Temple and Schur bounds for V₄ as a butterfly

All 4 sites are V⁴⁺ (s = 1/2). H = Σ J Sᵢ·Sⱼ over 5 bonds (model values, cm⁻¹):
J = 100 on 1–2
J = 40 on 1–3, 1–4
J = 25 on 2–4
J = 20 on 2–3
Bound E(S), the lowest energy of total spin S, and find the ground state's spin.

Bounds are rounded outwards (lower ones down, upper ones up), and the squared elements w and the terms of Schur's sum are rounded up. Errors and differences come from the printed numbers.

With S(…) summing spins, H is H₀ = 100 S₁·S₂ + 25 S(1,2)·S(3,4) plus V = 15 S₁·S₃ + 15 S₁·S₄ − 5 S₂·S₃. If S(1,2) and S(3,4) have spins a and b, H₀ has Kambe's levels ε = 37.5 a(a+1) − 12.5 b(b+1) + 12.5 S(S+1) − 75. Piece by piece,
  15 S₁·S(3,4) ≥ −15×(1/2)×(1 + 1) = −15
  −5 S₂·S₃ ≥ −5×(1/2)×(1/2) = −1.25
So V ≥ −15 − 1.25 = −16.25.

By Weyl, a sector's nth level is at least its nth ε − 16.25; ρ is this bound for n = 2. Its first Kambe state has ⟨H⟩ = η ≥ E, where each bond of V adds J × projection factors × the dot product of the groups it joins. V's squared elements w to other states follow from 6j symbols, and only nonzero ones are listed. Temple gives E ≥ η − Σw/(ρ − η) if η < ρ. The Schur complement gives E ≥ L if L < ρ and Σ w/(ε − 16.25 − L) ≤ η − L.

S = 1, 3 multiplets: (a, b) = (0, 1) at ε = −75, (1, 1) at 0, (1, 0) at 25.
  η = −75 + 0 + 0 + 0 = −75, and ρ = −16.25.
  To (1, 1) at 0: w = (15 + 15 + 5)²×1/8 < 153.2
  To (1, 0) at 25: w = (15 − 15 + 5)²×1/16 = 1.5625
  Temple: E ≥ −75 − 154.7625/58.75 ≥ −77.64.
  Schur: L = −77.52 works, as 153.2/61.27 + 1.5625/86.27 ≤ 2.501 + 0.019 = 2.52 ≤ 2.52.

S = 0, 2 multiplets: (a, b) = (0, 0) at ε = −75, (1, 1) at −25.
  η = −75 + 0 + 0 + 0 = −75, and ρ = −41.25.
  To (1, 1) at −25: w = (15 − 15 + 5)²×3/16 = 4.6875
  Temple: E ≥ −75 − 4.6875/33.75 ≥ −75.14.
  Schur: L = −75.14 works, as 4.6875/33.89 ≤ 0.139 ≤ 0.14.

Diagonalization certifies −77.1679 ≤ E(1) ≤ −77.1678. Errors from that upper end, relative to η − E ≈ −75 + 77.1678 = 2.1678, with Schur and Ritz keeping the lowest Kambe states exactly:
  Weyl: ≥ −91.25 (650%)
  Temple: ≥ −77.64 (22%)
  1 state: ≥ −77.52 (16%), ≤ −75 (100%)
  2 states: ≥ −77.1695 (0.078%), ≤ −77.1594 (0.39%)
Second-order perturbation theory, −75 − 153.2/75 − 1.5625/100 ≈ −77.06, is too high by 5.0% of η − E.

For other spins Weyl gives E(2) ≥ 33.75 from (1, 1). So S = 1 is lowest, by between −75.14 + 77.1678 = 2.0278 and −75 + 77.1679 = 2.1679 cm⁻¹.